Diamagnetism and the Landau bound combined

(a) A particle in the plane has H = Π² + V, where Π = p − A and ħ = 2m = 1. The field curl A is B = 3r/2, and V = r⁴/2 − 2r². Enclose its lowest energy E₀ over all angular momenta.
(b) As in (a), with V = r⁴ − 2r².

Bounds are rounded outwards (lower ones down, upper ones up). Gaps and percentages come from the rounded numbers as printed.

(a) As [Π₁, Π₂] = iB, Π² − B is a square. By the diamagnetic inequality also Π² ≥ div W − W² for any radial field W, with div W = W′ + W/r. Mixing them in shares θ and 1 − θ gives H ≥ U = V + θB + (1 − θ)(div W − W²).

θ = 1 has U = r⁴/2 − 2r² + 3r/2, and
  U + 1/16 = r⁴/2 − 2r² + 3r/2 + 1/16 = (r − 7/6)²(r²/2 + 7r/6 + 1/24) + r/108 + 5/864 ≥ 0
so E₀ ≥ −1/16 > −0.063.

θ = 0 with W = 2r²/3 − r/3 has
  U = r⁴/2 − 2r² + (−4r⁴/9 + 4r³/9 − r²/9 + 2r − 2/3) = r⁴/18 + 4r³/9 − 19r²/9 + 2r − 2/3
  U + 37/50 = r⁴/18 + 4r³/9 − 19r²/9 + 2r + 11/150 = (r − 9/5)²(r²/18 + 29r/45 + 77/3600) + (3/400)(r − 11/15)² ≥ 0
so E₀ ≥ −37/50 = −0.74.

θ = 9/10 with W = r² − r/4 has
  U = r⁴/2 − 2r² + (9/10)(3r/2) + (1/10)(−r⁴ + r³/2 − r²/16 + 3r − 1/2) = 2r⁴/5 + r³/20 − 321r²/160 + 33r/20 − 1/20
  U + 1/20 = 2r⁴/5 + r³/20 − 321r²/160 + 33r/20 = r(r − 5/4)²(2r/5 + 167/160) + (1/160)r(r − 7/4)² ≥ 0
so E₀ ≥ −1/20 = −0.05.

Upper bound. Take A azimuthal, of size r²/2. Radial states see the potential 3r⁴/4 − 2r². Take ψ = (1 + r²)φ with φ = e^(−5r²/6), so that ψ′/φ = r/3 − 5r³/3. Averaging over the normalized φ², ⟨rⁿ⁺²⟩/⟨rⁿ⟩ = 3(n + 2)/10, so ⟨r²⟩ = 3/5, ⟨r⁴⟩ = 18/25, ⟨r⁶⟩ = 162/125 and ⟨r⁸⟩ = 1944/625. Then
  norm = ⟨r⁴ + 2r² + 1⟩ = 18/25 + 6/5 + 1 = 73/25
  kinetic = ⟨25r⁶/9 − 10r⁴/9 + r²/9⟩ = 18/5 − 4/5 + 1/15 = 43/15
  potential = ⟨3r⁸/4 − r⁶/2 − 13r⁴/4 − 2r²⟩ = 1458/625 − 81/125 − 117/50 − 6/5 = −2319/1250
and E₀ ≤ (43/15 − 2319/1250)/(73/25) = 3793/10950 < 0.347.

So −0.050 ≤ E₀ ≤ 0.347, a gap of 26% of ⟨Π²⟩ (1.54). Numerically (uncertified) E₀ ≈ 0.3314. On the same scale the lower bounds −0.063, −0.740 and −0.050 miss it by 26%, 70% and 25%, and the upper by 1.0%.

(b) θ = 1 has U = r⁴ − 2r² + 3r/2, and
  U = r(r − 1)²(r + 3/2) + r³/2 ≥ 0
so E₀ ≥ 0.

θ = 0 with W = 4r²/5 + 1/20 has
  U = r⁴ − 2r² + (−16r⁴/25 − 2r²/25 + 12r/5 − 1/400 + 1/(20r)) = 9r⁴/25 − 52r²/25 + 12r/5 − 1/400 + 1/(20r)
  r(U − 5/8) = 9r⁵/25 − 52r³/25 + 12r²/5 − 251r/400 + 1/20 = (r − 1/6)²[(r − 3/2)²(9r/25 + 9/100) + (111/100)(r − 7/6)²] + r/1800 + 13/5400 ≥ 0
so E₀ ≥ 5/8 > 0.62.

θ = 1/3 with W = r² + 1/12 has
  U = r⁴ − 2r² + (1/3)(3r/2) + (2/3)(−r⁴ − r²/6 + 3r − 1/144 + 1/(12r)) = r⁴/3 − 19r²/9 + 5r/2 − 1/216 + 1/(18r)
  r(U − 2/3) = r⁵/3 − 19r³/9 + 5r²/2 − 145r/216 + 1/18 = (r − 4/3)²[(r − 1/5)²(r/3 + 28/45) + (2/5)(r − 11/90)²] + 7r/1944 + 1/1458 ≥ 0
so E₀ ≥ 2/3 > 0.66.

Upper bound. Take A azimuthal, of size r²/2. Radial states see the potential 5r⁴/4 − 2r². Take ψ = (1 + 2r²/3)φ with φ = e^(−r²), so that ψ′/φ = −4r³/3 − 2r/3. Averaging over the normalized φ², ⟨rⁿ⁺²⟩/⟨rⁿ⟩ = (n + 2)/4, so ⟨r²⟩ = 1/2, ⟨r⁴⟩ = 1/2, ⟨r⁶⟩ = 3/4 and ⟨r⁸⟩ = 3/2. Then
  norm = ⟨4r⁴/9 + 4r²/3 + 1⟩ = 2/9 + 2/3 + 1 = 17/9
  kinetic = ⟨16r⁶/9 + 16r⁴/9 + 4r²/9⟩ = 4/3 + 8/9 + 2/9 = 22/9
  potential = ⟨5r⁸/9 + 7r⁶/9 − 17r⁴/12 − 2r²⟩ = 5/6 + 7/12 − 17/24 − 1 = −7/24
and E₀ ≤ (22/9 − 7/24)/(17/9) = 155/136 < 1.14.

So 0.66 ≤ E₀ ≤ 1.14, a gap of 30% of ⟨Π²⟩ (1.59). Numerically (uncertified) E₀ ≈ 1.119. On the same scale the lower bounds 0.00, 0.62 and 0.66 miss it by 70%, 31% and 29%, and the upper by 1.3%.